The order of the low levels of Li₂H⁵⁺ (isosceles triangle with apex angle 120°, R = 1 bohr)

Two electrons move in the continuum around fixed nuclei: Li(1) and Li(2) are each a distance R from H, at an angle of 120°, where R = 1. In atomic units Ĥ = h₁ + h₂ + 1/r₁₂, with h = −∇²/2 − 3/r_Li(1) − 1/r_H − 3/r_Li(2). Energies omit the nuclear repulsion, 2·3/1 + 9/1.732 ≈ 11.196. The point group is C2v, with Li(1) at (0, 0.87, −0.07), H at (0, 0, 0.43) and Li(2) at (0, −0.87, −0.07). Levels are numbered 1¹A₁, 2¹A₁, … in each sector. How much of their order can be proved?

Bounds are rounded outwards (lower ones down, upper ones up). Gaps come from the printed numbers.

The states of h below −1.28 are counted by the eigenvalues above 1 of its Birman–Schwinger kernel. Expanding that in 1950 Sturmians, with a bound on the rest, shows that eigenvalue number 28 is at most 0.978, so there are only 27: 11×a₁ + 7×b₂ + 6×b₁ + 3×a₂. Gaussian orbitals |i⟩ approximate those, and 6×a₁ + 3×b₁ + 3×b₂ + a₂ more allow for correlation. Bounds on their residuals prove h ≥ Σ eᵢ|i⟩⟨i| − 1.28(1 − P), where P projects on all 40. These are the main ones used below, with their radius about the centre of charge, their mean inverse distance from each kind of centre (which shows where they sit) and their e:

orbital | √⟨r²⟩ | ⟨1/r_Li(1)⟩ | ⟨1/r_H⟩ | e
1a₁ | 0.920 | 1.69 | 1.22 | −7.569
1b₂ | 1.01 | 1.88 | 1.00 | −7.051
2a₁ | 1.09 | 1.08 | 1.66 | −4.245
1b₁ | 1.32 | 0.80 | 0.89 | −3.686
3a₁ | 1.3 | 0.91 | 0.84 | −3.607
4a₁ | 1.9 | 0.67 | 0.66 | −2.984
2b₂ | 1.7 | 0.75 | 0.74 | −2.767
1a₂ | 1.7 | 0.74 | 0.67 | −2.710
3b₂ | 2.1 | 0.68 | 0.55 | −2.631

Without repulsion a configuration has its bare energy, the sum of its e. A state with an electron outside P is only known to lie above −7.569 − 1.28 = −8.849, a ceiling on every bound from these orbitals. Bazley's projection restores part of the repulsion: by Cauchy–Schwarz, 1/r₁₂ is at least the operator that is (Q r₁₂ Q)⁻¹ on a set Q of configurations and 0 elsewhere, so that replacement lowers every level. Here Q holds all 1600 products, and the true Ĥ in the same space gives upper bounds (52 s). Each gap is relative to the level's distance below the one-electron ion at −7.565.

level | leading configuration (uncertified) | its bare energy | lower | upper | gap
1¹A₁ | (1a₁)² 84% | −7.569 − 7.569 = −15.138 | −14.202 | −14.175 | 0.41%
1³B₂ | 1a₁ 1b₂ over 99% | −7.569 − 7.051 = −14.620 | −13.987 | −13.975 | 0.19%
1¹B₂ | 1a₁ 1b₂ 97% | −7.569 − 7.051 = −14.620 | −13.043 | −12.906 | 2.6%
2¹A₁ | (1b₂)² 81% | −7.051 − 7.051 = −14.102 | −12.804 | −12.681 | 2.4%
1³A₁ | 1a₁ 2a₁ 98% | −7.569 − 4.245 = −11.814 | −11.016 | −10.995 | 0.61%
3¹A₁ | 1a₁ 2a₁ 87% | −7.569 − 4.245 = −11.814 | −10.811 | −10.745 | 2.1%
1³B₁ | 1a₁ 1b₁ 98% | −7.569 − 3.686 = −11.255 | −10.555 | −10.541 | 0.47%
2³B₂ | 1b₂ 2a₁ 97% | −7.051 − 4.245 = −11.296 | −10.523 | −10.501 | 0.75%
1¹B₁ | 1a₁ 1b₁ 96% | −7.569 − 3.686 = −11.255 | −10.471 | −10.443 | 0.97%
2³A₁ | 1a₁ 3a₁ 97% | −7.569 − 3.607 = −11.176 | −10.441 | −10.423 | 0.63%
2¹B₂ | 1b₂ 2a₁ 82% | −7.051 − 4.245 = −11.296 | −10.387 | −10.337 | 1.8%
4¹A₁ | 1a₁ 3a₁ 88% | −7.569 − 3.607 = −11.176 | −10.305 | −10.246 | 2.2%
1¹A₂ | 1b₂ 1b₁ 83% | −7.051 − 3.686 = −10.737 | −10.061 | −10.047 | 0.56%
1³A₂ | 1b₂ 1b₁ 91% | −7.051 − 3.686 = −10.737 | −10.057 | −10.044 | 0.52%
3³A₁ | 1a₁ 4a₁ 97% | −7.569 − 2.984 = −10.553 | −10.005 | −9.994 | 0.45%
5¹A₁ | 1a₁ 4a₁ 93% | −7.569 − 2.984 = −10.553 | −9.961 | −9.938 | 0.97%
3³B₂ | 1b₂ 3a₁ 85% | −7.051 − 3.607 = −10.658 | −9.955 | −9.938 | 0.72%
3¹B₂ | 1b₂ 3a₁ 58% | −7.051 − 3.607 = −10.658 | −9.874 | −9.820 | 2.4%
4³B₂ | 1a₁ 3b₂ 66% | −7.569 − 2.631 = −10.200 | −9.726 | −9.714 | 0.56%
4¹B₂ | 1a₁ 3b₂ 63% | −7.569 − 2.631 = −10.200 | −9.714 | −9.696 | 0.84%
5³B₂ | 1a₁ 2b₂ 71% | −7.569 − 2.767 = −10.336 | −9.658 | −9.634 | 1.2%
2³A₂ | 1a₁ 1a₂ 89% | −7.569 − 2.710 = −10.279 | −9.622 | −9.598 | 1.2%

The same calculation puts every other level at −9.587 or above, so exactly 11·1 + 11·3 = 44 states lie lower, counting each level's spin and spatial degeneracy. The proved order is 1¹A₁ < 1³B₂ < 1¹B₂ < 2¹A₁ < 1³A₁ < 3¹A₁ < 1³B₁ < 2³B₂ < 1¹B₁ < 2³A₁ < 2¹B₂ < 4¹A₁ < {1¹A₂, 1³A₂} < 3³A₁ < {5¹A₁, 3³B₂} < 3¹B₂ < {4³B₂, 4¹B₂} < 5³B₂ < 2³A₂, with overlapping enclosures in braces. Repulsion puts 4¹B₂ below 5³B₂, although 1a₁ 3b₂ starts 0.136 above 1a₁ 2b₂.

Separate Temple–Lehmann bounds with correlated Gaussians narrow 1¹A₁ to [−14.1765015, −14.1764697], 1³B₂ to [−13.97597003, −13.97596055], 1¹B₂ to [−12.9157615, −12.9157409] and 2¹A₁ to [−12.69038, −12.69027].

Where one configuration makes up at least half of both a triplet and a singlet of the same symmetry, the best of these enclosures test Hund's rule. The means are those of the pure configuration in each spin:

configuration | levels | ⟨r₁₂⟩ | ⟨1/r₁₂⟩ | singlet − triplet | lower level
1a₁ 1b₂ | 1³B₂, 1¹B₂ | 1.69, 0.738 | 0.645, 1.85 | [1.06019905, 1.06022913] | triplet
1a₁ 2a₁ | 1³A₁, 3¹A₁ | 1.38, 1.24 | 0.841, 1.15 | [0.184, 0.271] | triplet
1a₁ 1b₁ | 1³B₁, 1¹B₁ | 1.57, 1.43 | 0.744, 0.888 | [0.070, 0.112] | triplet
1b₂ 2a₁ | 2³B₂, 2¹B₂ | 1.47, 1.28 | 0.814, 1.08 | [0.114, 0.186] | triplet
1a₁ 3a₁ | 2³A₁, 4¹A₁ | 1.51, 1.41 | 0.779, 0.966 | [0.118, 0.195] | triplet
1b₂ 1b₁ | 1³A₂, 1¹A₂ | 1.56, 1.54 | 0.748, 0.819 | [−0.017, 0.010] | undecided
1a₁ 4a₁ | 3³A₁, 5¹A₁ | 1.98, 1.95 | 0.588, 0.678 | [0.033, 0.067] | triplet
1b₂ 3a₁ | 3³B₂, 3¹B₂ | 1.56, 1.45 | 0.775, 0.922 | [0.064, 0.135] | triplet
1a₁ 3b₂ | 4³B₂, 4¹B₂ | 2.15, 2.13 | 0.567, 0.644 | [0.000, 0.030] | undecided